Quantum bond vibrations in a C₁₆H₁₄ skeleton with two five-membered rings

In a Su–Schrieffer–Heeger model without Coulomb terms, 16 π electrons in all, each of spin ½, move on 16 carbon atoms, bonded along 1–2–3–4–5–6–7–8–9–10–11–12–13–14–15–11, 9–16–12. The one-electron matrix h has −t on each of the 17 bonds, and each t is the coordinate of its own untruncated oscillator, with the potential (t − 1)²/κ and the quantum ω. In units of an unstrained bond's hopping, κ = 0.5 and ω = 0.05. Enclose the ground energy E, counted from the free oscillators' zero-point energy.

Bounds are rounded outwards (lower ones down, upper ones up), and both terms of a bond's energy are rounded so as to lower it. The tables' gaps come from the printed numbers.

At t = 1, det(x + h) = x(x − 1)²(x + 2)(x² + x − 1)(x² − 2)(x⁸ − x⁷ − 10x⁶ + 7x⁵ + 32x⁴ − 11x³ − 33x² − 4x + 2). The occupied Hückel levels are −2.397, −1.911, −1.713, −1.414, −1.000, −1.000, −0.618, −0.191, which give −20.488. A Lewis structure that doubles 1–2, 3–4, 5–6, 7–8, 9–10, 11–15, 12–16, 13–14, at t = 1.5, gives E ≤ −8·2.5 = −20.

At any geometry the electrons' energy is at least −tr|X|, with X = h − μ, and tr|X| ≤ tr(A + XA⁻¹X)/2 for every matrix A > 0. That is quadratic in the t's, so H lies above a set of softened harmonic oscillators. For μ = 0 and a diagonal A, each atom adds −A/2. A bond gains −ct², with c the mean of 1/A on its two atoms, and its ground energy is −c/(1 − κc) + (ω/2)(√(1 − κc) − 1).
A = 2, as in McClelland's bound, gives E ≥ −16·1 − 17(0.6667 + 0.0034) = −27.3917. Better, take A = 1.4 on the one atom with one bond, 1.9 on the twelve atoms with two bonds and 2.3 on the three atoms with three bonds:
one bond of type 1–2: c = 165/266, 1 − κc = 367/532, energy −0.8992 − 0.0043
eight bonds of type 2–2: c = 10/19, 1 − κc = 14/19, energy −0.7143 − 0.0036
seven bonds of type 2–3: c = 210/437, 1 − κc = 332/437, energy −0.6326 − 0.0033
one bond of type 3–3: c = 10/23, 1 − κc = 18/23, energy −0.5556 − 0.0029
So E ≥ −(1·1.4 + 12·1.9 + 3·2.3)/2 − 1·0.9035 − 8·0.7179 − 7·0.6359 − 1·0.5585 = −27.2065.

From above, relaxing the bonds to t = 1 + κp, with p the bond order, moves the levels to −3.06, −2.51, −2.24, −1.87, −1.36, −1.27, −0.83, −0.33, at an elastic cost of 3.236. From the unrounded levels, that determinant gives E ≤ −23.692, and mixing in states with one phonon and one electron–hole pair gives E ≤ −23.722 (50 ms). The unrounded levels' HOMO–LUMO gap goes from 0.191 to 0.330. The tables give upper minus lower bound relative to the upper bound's gain over Hückel, here 3.234. The choice A = |X|, with μ at the Fermi level, makes the inequality exact at one geometry. At the relaxed one its diagonal is 1.30, 1.82, 1.64, 1.72, 1.68, 1.69, 1.70, 1.65, 2.01, 1.49, 1.97, 1.97, 1.55, 1.71, 1.55, 1.49. The first two rows are worked above, and the last bound is a separate certificate with a full matrix A.
A | E ≥ | gap
a number | −27.3917 | 113%
by number of bonds | −27.2065 | 108%
|X| with every t ≈ 1.30 | no bound: the oscillators are unstable | undefined
|X| at the relaxed geometry | no bound: the oscillators are unstable | undefined
optimized (40 ms) | −23.866 | 4.5%

The optimized A leaves frequencies of 0.24 to 0.88 times ω. Against the determinant it loses 0.174, 14% of that in the potential's minimum and 86% in zero-point energy, while the phonon admixture gains 0.030. Uncertified:
bonds | Hückel p | relaxed t | mean t in the lower bound
1–2 | 0.86 | 1.45 | 1.44
2–3 | 0.50 | 1.22 | 1.22
3–4 | 0.74 | 1.40 | 1.39
4–5 | 0.55 | 1.24 | 1.25
5–6 | 0.72 | 1.39 | 1.37
6–7 | 0.55 | 1.24 | 1.26
7–8 | 0.74 | 1.40 | 1.38
8–9 | 0.49 | 1.22 | 1.24
9–10, 9–16 | 0.56 | 1.29 | 1.28
10–11, 12–16 | 0.56 | 1.28 | 1.29
11–12 | 0.50 | 1.25 | 1.23
11–15, 12–13 | 0.52 | 1.26 | 1.26
13–14, 14–15 | 0.65 | 1.33 | 1.32

one change | range of relaxed t | E ≥, relaxed A | E ≥, optimized A | E ≤ | gap
ω = 0.03 | as above | unstable | −23.805 | −23.711 | 2.9%
ω = 0.3 | as above | unstable | −24.479 | −23.837 | 19%
ω = 0.5 | as above | unstable | −24.888 | −23.906 | 29%
ω = 1 | as above | unstable | −25.787 | −24.038 | 49%
κ = 0.1 | 1.05 to 1.09 | −21.166 | −21.164 | −21.131 | 5.1%
κ = 0.2 | 1.09 to 1.17 | −21.845 | −21.839 | −21.777 | 4.8%
κ = 0.3 | 1.14 to 1.26 | −22.527 | −22.513 | −22.423 | 4.7%
κ = 1.2 | 1.32 to 2.13 | unstable | −28.766 | −28.497 | 3.4%
κ = 1.5 | 1.37 to 2.43 | unstable | −30.948 | −30.648 | 3.0%